Ising octahedron of six spins with a mode that stretches three bonds

With Pauli matrices X, Y, Z, and no cut-off on the quanta, whose energy is the unit,
H = h + a†a + gV(a + a†), g = 0.3,
h = X₁ + X₂ + X₃ + X₄ + X₅ + X₆ − 0.5(Z₁Z₂ + Z₁Z₃ + Z₁Z₄ + Z₁Z₅ + Z₂Z₃ + Z₂Z₄ + Z₂Z₆ + Z₃Z₅ + Z₃Z₆ + Z₄Z₅ + Z₄Z₆ + Z₅Z₆),
V = Z₁Z₃ + Z₂Z₆ + Z₄Z₅.
Enclose the lowest energy E.

Bounds are rounded outwards (lower ones down, upper ones up). Gaps come from the printed numbers.

h has the lowest level −7.6253. With |A|² = A†A, dropping |a + gV|² leaves h − 0.09V² ≥ −8.202, where
V² = 3 + 2(Z₁Z₂Z₃Z₆ + Z₁Z₃Z₄Z₅ + Z₂Z₄Z₅Z₆).
The bound ignores the commutators
C = [h, V] = −2i(Y₁Z₃ + Z₁Y₃ + Y₂Z₆ + Z₂Y₆ + Y₄Z₅ + Z₄Y₅),
D = [V, C] = −4(X₁ + X₂ + X₃ + X₄ + X₅ + X₆),
C†C = 24 + 8(X₁X₃ + X₂X₆ + X₄X₅) + 8(Y₁Y₂Z₃Z₆ + Y₁Z₂Z₃Y₆ + Z₁Y₂Y₃Z₆ + Z₁Z₂Y₃Y₆ + Y₁Z₃Y₄Z₅ + Y₁Z₃Z₄Y₅ + Z₁Y₃Y₄Z₅ + Z₁Y₃Z₄Y₅ + Y₂Y₄Z₅Z₆ + Y₂Z₄Y₅Z₆ + Z₂Y₄Z₅Y₆ + Z₂Z₄Y₅Y₆).

Eigenstates have ⟨[H, Va]⟩ = ⟨(C − V)a − gV²⟩ = 0. Adding cg times this and its adjoint turns the square into |a + g(1 − c)V − gcC|², and leaves h − g²[(1 + c²)V² − c(1 − c)D + c²C†C]. Its lowest level, a lower bound on E for any c, is at least −8.172 at c = 0.03, −8.157 at 0.05, −8.136 at 0.1, −8.137 at 0.15 and −8.160 at 0.2 (near the best of eleven values tried, 20 ms in all). For c = 0.1 the operator is
h − 0.0909V² + 0.0081D − 0.0009C†C = −0.2943 + 0.9676(X₁ + X₂ + X₃ + X₄ + X₅ + X₆) − 0.5(Z₁Z₂ + Z₁Z₃ + Z₁Z₄ + Z₁Z₅ + Z₂Z₃ + Z₂Z₄ + Z₂Z₆ + Z₃Z₅ + Z₃Z₆ + Z₄Z₅ + Z₄Z₆ + Z₅Z₆) − 0.0072(X₁X₃ + X₂X₆ + X₄X₅) − 0.0072(Y₁Y₂Z₃Z₆ + Y₁Z₂Z₃Y₆ + Z₁Y₂Y₃Z₆ + Z₁Z₂Y₃Y₆ + Y₁Z₃Y₄Z₅ + Y₁Z₃Z₄Y₅ + Z₁Y₃Y₄Z₅ + Z₁Y₃Z₄Y₅ + Y₂Y₄Z₅Z₆ + Y₂Z₄Y₅Z₆ + Z₂Y₄Z₅Y₆ + Z₂Z₄Y₅Y₆) − 0.1818(Z₁Z₂Z₃Z₆ + Z₁Z₃Z₄Z₅ + Z₂Z₄Z₅Z₆).

The adiabatic bound works with the coordinate q = (a + a†)/2 instead. The zero-point energy of an oscillator of frequency κ gives a†a ≥ (1 − κ²)q² − (1 − κ)/2, and what is left can be minimized at each q. The lowest level of h + 0.6qV is concave in q, so it lies above its chords, and its slope is at most 1.8 in size. At q = −1.2, −1, …, 1.2 it is at least −9.312, −9.01, −8.714, −8.425, −8.147, −7.879, −7.626, −7.39, −7.175, −6.986, −6.828, −6.707, −6.626. With κ = 0.35 the worst piece is −7.53 + 1.48q + 0.8775q² − 0.325, at q ≈ −0.843, so E ≥ −8.480. A finer and wider grid gives −8.478 at κ = 0.35, and a coherent state at q = −0.7 gives E ≤ −8.077.

Ritz gives −7.957 with 1 quantum, −8.062 with 2, −8.0994 with 4 and −8.1007858 with 8. From below, E ≥ x if every 64×64 pivot Fₙ = h + n − x − (n + 1)g²VFₙ₊₁⁻¹V is positive, where a completed square shows Fₙ ≥ n/2 for large n. With that and Ritz at 17 quanta, E is in [−8.1007860, −8.1007859] (60 ms). Relative to the shift from h's level (≈ 0.475) the gaps are 21% (square), 7.4% (commutator) and 79% (adiabatic).

uncertified means | h | V² | D | C†C
lowest level at c = 0 | −7.60 | 6.69 | 12.35 | 29.04
at c = 0.1 | −7.58 | 6.83 | 11.84 | 28.90
Ritz state, with ⟨a†a⟩ ≈ 0.51 | −7.55 | 6.92 | 11.38 | 29.82

As g varies, with the lower bounds on the left:
g | square | commutator (c) | adiabatic (κ) | E | coherent state
0.075 | −7.660 | −7.655 (0.15) | −7.790 (0.85) | [−7.652, −7.651] | −7.649
0.15 | −7.765 | −7.744 (0.15) | −7.979 (0.65) | [−7.734, −7.733] | −7.724
0.225 | −7.943 | −7.901 (0.15) | −8.202 (0.5) | [−7.879, −7.878] | −7.862
0.3 | −8.202 | −8.136 (0.1) | −8.478 (0.35) | [−8.101, −8.100] | −8.077
0.45 | −8.989 | −8.879 (0.1) | −9.268 (0.15) | [−8.833, −8.832] | −8.808
0.6 | −10.183 | −10.059 (0.1) | −10.471 (0.1) | [−10.010, −10.009] | −9.991